The order of the levels of a harmonic trap with a soft Coulomb centre

In the continuum in three dimensions, H = −½∇² + V(r) (ħ = 1, unit mass), with V(r) = r²/2 − 20/√(1 + r²). A level's label starts with its number of radial nodes plus one. In what order do the lowest levels come, and how short a proof does each step have?

Bounds are rounded outwards (lower ones down, upper ones up), and each staircase's heights away from the curve that it bounds, sometimes with an extra margin. Gaps between levels come from the printed numbers.

At a fixed energy ε, the reduced radial function obeys w″ = Qw, with Q = ℓ(ℓ + 1)/r² + 2(V − ε). By Sturm's theorem its zeros count the sector's levels below ε, and raising Q can only remove zeros. So a staircase above Q can prove that one level is below ε, and a staircase below Q that the next is above. The table lists consecutive levels from a validated integration, with the running number of states, not counting spin. It then gives the uncertified kinetic energy, the gap to the next level, between the middles of their intervals and relative to the lower one's kinetic energy, a separating ε, and the fewest steps found for the two staircases, with at most 60 each and round radii.

level | E between | states | ⟨T⟩ | gap | ε | steps
1s | −14.237 and −14.236 | 1 | 2.42 | 132% | −13 | 6 + 2
1p | −11.053 and −11.052 | 4 | 3.48 | 64% | −9.9 | 9 + 6
2s | −8.826 and −8.825 | 5 | 3.91 | 13% | −8.5 | 24 + 27
1d | −8.316 and −8.315 | 10 | 4.22 | 40% | −7.5 | 10 + 9
2p | −6.608 and −6.607 | 13 | 4.43 | 15% | −6.3 | 38 + 10
1f | −5.950 and −5.949 | 20 | 4.74 | 22% | −5.6 | 17 + 12
3s | −4.930 and −4.929 | 21 | 4.74 | 7.3% | – | none found
2d | −4.584 and −4.583 | 26 | 4.91 | 14% | −4.1 | 21 + 15
1g | −3.880 and −3.879 | 35 | 5.15 | – | – | –

Two of these pairs of staircases are written out below. On a step of height ±k², let a be k times its length. Then y = w′/w becomes k(y + k tanh a)/(k + y tanh a) for +k², and k(y − k tan a)/(k + y tan a) for −k². w starts at zero, and the last step adds a zero if it's entered with y < −k. A wall is an infinitely high step, which starts w at zero or ends the count. Each row gives the radius where a step ends, its height (proved in interval arithmetic), a, the new y and the zeros so far. The proof itself uses unrounded a and y.

For 1d < −7.5, Q = 6/r² + 15 + r² − 40/√(1 + r²), and a staircase above Q must give at least one zero:
r | height | a | y | zeros
0.285 | wall | – | ∞ | 0
0.45 | 50.49 | 1.172 | 8.612 | 0
0.59 | 8.36 | 0.4048 | 4.535 | 0
0.72 | −1.86 | 0.1773 | 2.689 | 0
1.15 | −5.36 | 0.9955 | −0.3159 | 0
1.35 | −3.69 | 0.3842 | −1.170 | 0
1.55 | −1.78 | 0.2668 | −2.019 | 0
1.85 | 1.16 | 0.3231 | −4.060 | 0
2.7 | 9.23 | 2.582 | 3.289 | 1
∞ | wall | – | – | 1

For 2p > −7.5, Q = 2/r² + 15 + r² − 40/√(1 + r²), and a staircase below Q must give at most one zero:
r | height | a | y | zeros
0.22 | 17.3 | 0.9151 | 5.749 | 0
0.36 | −7.1 | 0.3730 | 2.551 | 0
1.15 | −13.5 | 2.903 | 4.148 | 1
1.35 | −8.5 | 0.5831 | 1.148 | 1
1.5 | −5.9 | 0.3643 | 0.1877 | 1
1.65 | −4.1 | 0.3037 | −0.4343 | 1
1.9 | −2.3 | 0.3791 | −1.172 | 1
2.25 | 0.5 | 0.2475 | −1.674 | 1
∞ | 4.2 | – | k ≈ 2.049 | 1

For 1f < −5.6, Q = 12/r² + 11.2 + r² − 40/√(1 + r²), and a staircase above Q must give at least one zero:
r | height | a | y | zeros
0.37 | wall | – | ∞ | 0
0.53 | 61.48 | 1.255 | 9.229 | 0
0.65 | 18.86 | 0.5211 | 5.606 | 0
0.75 | 6.49 | 0.2548 | 4.030 | 0
0.84 | 1.1 | 0.09439 | 3.032 | 0
0.94 | −1.71 | 0.1308 | 2.192 | 0
1.05 | −3.48 | 0.2052 | 1.449 | 0
1.3 | −4.39 | 0.5238 | 0.1707 | 0
1.45 | −3.69 | 0.2881 | −0.3884 | 0
1.55 | −3.08 | 0.1755 | −0.7282 | 0
1.65 | −2.4 | 0.1549 | −1.047 | 0
1.8 | −1.28 | 0.1697 | −1.475 | 0
1.95 | −0.09 | 0.04500 | −1.911 | 0
2.15 | 1.55 | 0.2490 | −2.570 | 0
2.45 | 4.09 | 0.6067 | −4.736 | 0
3.3 | 11.6 | 2.895 | 3.536 | 1
∞ | wall | – | – | 1

For 3s > −5.6, Q = 11.2 + r² − 40/√(1 + r²), and a staircase below Q must give at most two zeros:
r | height | a | y | zeros
0.275 | −28.9 | 1.478 | 0.4983 | 0
0.7 | −27.3 | 2.221 | 8.433 | 1
0.85 | −21.1 | 0.6890 | 1.851 | 1
1 | −18.6 | 0.6469 | −1.063 | 1
1.45 | −16.1 | 1.806 | 7.456 | 2
1.65 | −9.5 | 0.6164 | 1.943 | 2
1.8 | −6.9 | 0.3940 | 0.6504 | 2
1.95 | −5 | 0.3354 | −0.1171 | 2
2.1 | −3.3 | 0.2725 | −0.6362 | 2
2.35 | −1.6 | 0.3162 | −1.257 | 2
2.7 | 1 | 0.3500 | −1.595 | 2
∞ | 4.5 | – | k ≈ 2.121 | 2